A particle in a convex triangle

The vertices are A(0, 0), B(4, 1) and C(3, 2). Bound the lowest eigenvalue λ of the continuum −∇² with hard walls.

Bounds are rounded outwards (lower ones down, upper ones up), and mean energies are rounded up. Gaps come from the printed bounds.

Each side has a linear function d that vanishes on it, and a point's distance from it is d/|∇d|.

side | function | length | value at (3, 5/4) | length/distance
AB | d₁ = 4y − x | √17 | 2 | 17/2
BC | d₂ = 5 − x − y | √2 | 3/4 | 8/3
CA | d₃ = 2x − 3y | √13 | 9/4 | 52/9

The area is S = 2.5, the perimeter P = 9.1429, and the last column adds up to Q = 16.944. As d₁ + d₂ + d₃ = 5, the inradius is R ≤ 5/(√17 + √2 + √13) ≤ 0.5469. With j = 2.4048255… the first zero of J₀, the classical inequalities for convex regions give:

name | inequality | bound
Hersch | λ ≥ (π/2R)² | 8.249
Makai | λ ≥ (πP/4S)² | 8.250
Faber–Krahn | λ ≥ πj²/S | 7.267
Pólya–Szegő | λ ≤ j²Q/2S | 19.60
Pólya | λ ≤ (πP/2S)² | 33.01

Next, |∇ψ|² = (1/10)(∂xψ + 3∂yψ)² + (1/10)(3∂xψ − ∂yψ)². The longest chords in these directions are (5/11)×(1, 3) (between C and (28/11, 7/11)) and (5/9)×(3, −1) (between B and (7/3, 14/9)). On a chord t×v, the squared derivative along v costs at least π²/t², so λ ≥ π²(121/250 + 81/250) ≥ 7.974.

Barta's bound is the infimum of −∇²φ/φ for a positive φ. With φ = d₁ d₂^0.7 d₃^0.9 that ratio is

0.42/d₂² + 1.17/d₃² + 4.2/(d₁d₂) + 25.2/(d₁d₃) − 1.26/(d₂d₃).

Exact Bernstein coefficients on 22 triangles show it to be at least 8.14. At (2.9, 1.3), where d = (2.3, 0.8, 1.9), it is 8.201. This bound is below Makai's.

Crouzeix–Raviart elements prove λ₂ ≥ 20.9, so Temple's bound is mean − variance/(20.9 − mean). The trial states are d₁d₂d₃ times a polynomial. The mean energy and variance below belong to the polynomial that is best for Temple, and Rayleigh's upper bound has its own.

degree | terms | mean | variance | Temple | Rayleigh | gap/Rayleigh | time
0 | 1 | 17.93 | 300 | no bound | 17.93 | – | 4 ms
1 | 3 | 13.98 | 62.4 | 4.96 | 13.71 | 64% | 4 ms
2 | 6 | 13.68 | 23.8 | 10.38 | 13.32 | 22% | 6 ms
4 | 15 | 12.97 | 1.7 | 12.75 | 12.88 | 1.0% | 10 ms
6 | 28 | 12.912 | 0.51 | 12.848 | 12.866 | 0.14% | 20 ms
8 | 45 | 12.87166 | 0.117 | 12.8570 | 12.8649 | 0.061% | 30 ms

Lehmann–Goerisch with 446 quintic finite-element functions gives 12.86480 ≤ λ ≤ 12.86481. At C, with 101.3°, ψ grows as r^1.78, but these polynomials as r².